How a Zeeman field on C3 polarizes the rest of OHCHCHCHCHCHO

C₅H₆O₂ is the planar all-trans zigzag OH–CH–CH–CH–CH–CH–O, numbered 1 to 7 in that order. Its chain bonds lie in the yz plane at ±30° to +y, with the even atoms towards +z, and all its angles are 120°, with the zigzag continued by the H on O1. It has O1–C2 = 1.34, C2–C3 = 1.35, C3–C4 = 1.45, C4–C5 = 1.36, C5–C6 = 1.46, C6–O7 = 1.22, O–H = 0.97 and C–H = 1.09 Å. Ĥ is the Coulomb Hamiltonian of 8 π electrons (44 more are frozen) in 7 orbitals: π₁² π₂² π₃² π₄² of Hartree–Fock (RHF) in cc-pVDZ, and the 3 virtual π combinations closest to the STO-3G space. Its rounded integrals define a finite-basis problem, not the continuum one. Energies are in Eh, with totals counted from E(RHF) = −342.532 Eh. The Fock levels are π₁ −0.600 (74% on O1), π₂ −0.521 (46% on O7), π₃ −0.435 (30% on C4), π₄ −0.309 (30% on C5), π₅ 0.155 (27% on C4), π₆ 0.297 (29% on C6) and π₇ 0.398 (27% each on C4 and C5). Percentages are uncertified weights of orbitals on atoms and, below, of vectors in excitations i → a of the RHF determinant (only the largest are listed).

ψ is the lowest of 490 ¹A′ states (in Cs), with energy E₀. Let O_b be the π spin S_z on atom b, in Löwdin-orthogonalized projections of the valence STO-3G functions. Adding −εO_a to Ĥ, where a is C3, changes ⟨O_b⟩ by εR_b to first order. Bound R_b, first when b is O1. Bounds are rounded outwards. Widths are taken from the printed bounds; other table entries, intermediate steps and diagnostics use unrounded values.

As an exception, the self-response's ratio to the uncoupled one comes from the printed numbers. Its range is rounded outwards.

R_b = 2⟨f|K⁻¹|g⟩, where K = Ĥ − E₀, and f and g are O_aψ and O_bψ, both triplets. An untimed diagonalization, then verified, supplies ψ and the gap in K ⪰ Δ for each symmetry in which f has a part:
symmetry | states | lowest state | Δ | f consists of | ‖f‖ | ‖g‖ | ⟨f, g⟩
³A′ | 588 | 73% π₄ → π₅ | 0.157 | 24% π₃ → π₆ and 22% π₄ → π₆ | 0.4009 | 0.1643 | −0.0125

For any x and y, with residuals r = f − Kx and s = g − Ky, J = ⟨f, y⟩ + ⟨x, s⟩ is off by ⟨r|K⁻¹|s⟩. As ‖2K⁻¹ − 1/Δ‖ ≤ 1/Δ, R_b lies in 2J + (⟨r, s⟩ ± ‖r‖‖s‖)/Δ (Barnsley–Robinson). With x = y = 0 this is (−0.01246 ± 0.4009×0.1643)/0.157 ≈ [−0.50, 0.35]. Taking x = f/ω, with f's mean excitation energy ω = 0.281, and y likewise, gives −0.1221 + (−0.002090 ± 0.1785×0.03688)/0.157 ≈ [−0.178, −0.093]. Later rows make J stationary in larger spaces: the span of O_cψ over all atoms c, or excitations of the determinant. Widths are relative to the uncertified R_b = −0.152.
x and y | dimension | ms | 2J | centre shift | ± | R_b | relative width | R_a
x = y = 0 | 0 | 2 | 0 | −0.079 | 0.42 | [−0.50, 0.35] | 559% | [0.00, 2.05]
x ∝ f, y ∝ g | 1 | 3 | −0.1221 | −0.0133 | 0.0419 | [−0.178, −0.093] | 56% | [1.14, 1.56]
span of all O_cψ | 6 | 3 | −0.1521 | 0.0009 | 0.0072 | [−0.159, −0.144] | 9.9% | [1.314, 1.367]
singles | 12 | 5 | −0.11 | −0.104 | 0.264 | [−0.48, 0.05] | 349% | [0.97, 2.80]
up to doubles | 96 | 6 | −0.111 | −0.107 | 0.254 | [−0.48, 0.04] | 342% | [0.99, 2.83]
up to triples | 312 | 6 | −0.1501 | −0.0076 | 0.0195 | [−0.178, −0.138] | 26% | [1.31, 1.47]
up to quadruples | 510 | 11 | −0.1503 | −0.0071 | 0.0133 | [−0.171, −0.144] | 18% | [1.31, 1.44]
up to quintuples | 582 | 13 | −0.1515139 | 0.0000445 | 0.0000447 | [−0.151515, −0.151424] | 0.060% | [1.326570, 1.326669]

The 6 vectors made from the correlated ψ give an interval 35 times narrower than the 96 excitations of the determinant.

For all atoms, beside the uncertified sum over uncoupled RHF orbitals:
b | bonds from C3 | ⟨f, g⟩ | uncoupled | x ∝ f, y ∝ g | span of all O_cψ | up to quintuples | first of all the trial spaces to fix the sign
C3 | 0 | 0.1607 | 0.351 | [1.14, 1.56] | [1.314, 1.367] | [1.326570, 1.326669] | x ∝ f, y ∝ g
C2 | 1 | −0.1348 | −0.285 | [−1.48, −0.99] | [−1.291, −1.239] | [−1.25399, −1.25378] | x ∝ f, y ∝ g
C4 | 1 | −0.0246 | −0.029 | [−0.47, −0.01] | [−0.266, −0.198] | [−0.228718, −0.228652] | x ∝ f, y ∝ g
O1 | 2 | −0.0125 | −0.040 | [−0.178, −0.093] | [−0.159, −0.144] | [−0.151515, −0.151424] | x ∝ f, y ∝ g
C5 | 2 | 0.0101 | 0.005 | [−0.01, 0.46] | [0.236, 0.299] | [0.266738, 0.266803] | span of all O_cψ
C6 | 3 | −0.0013 | −0.002 | [−0.19, 0.16] | [−0.061, −0.003] | [−0.031703, −0.031681] | span of all O_cψ
O7 | 4 | 0.0023 | −0.0004 | [−0.07, 0.17] | [0.047, 0.097] | [0.072330, 0.072355] | span of all O_cψ

Alternation of the sign with the number of bonds provably fails at O1. By the best bounds on R_a, the self-response is 3.77 to 3.78 times the uncoupled one.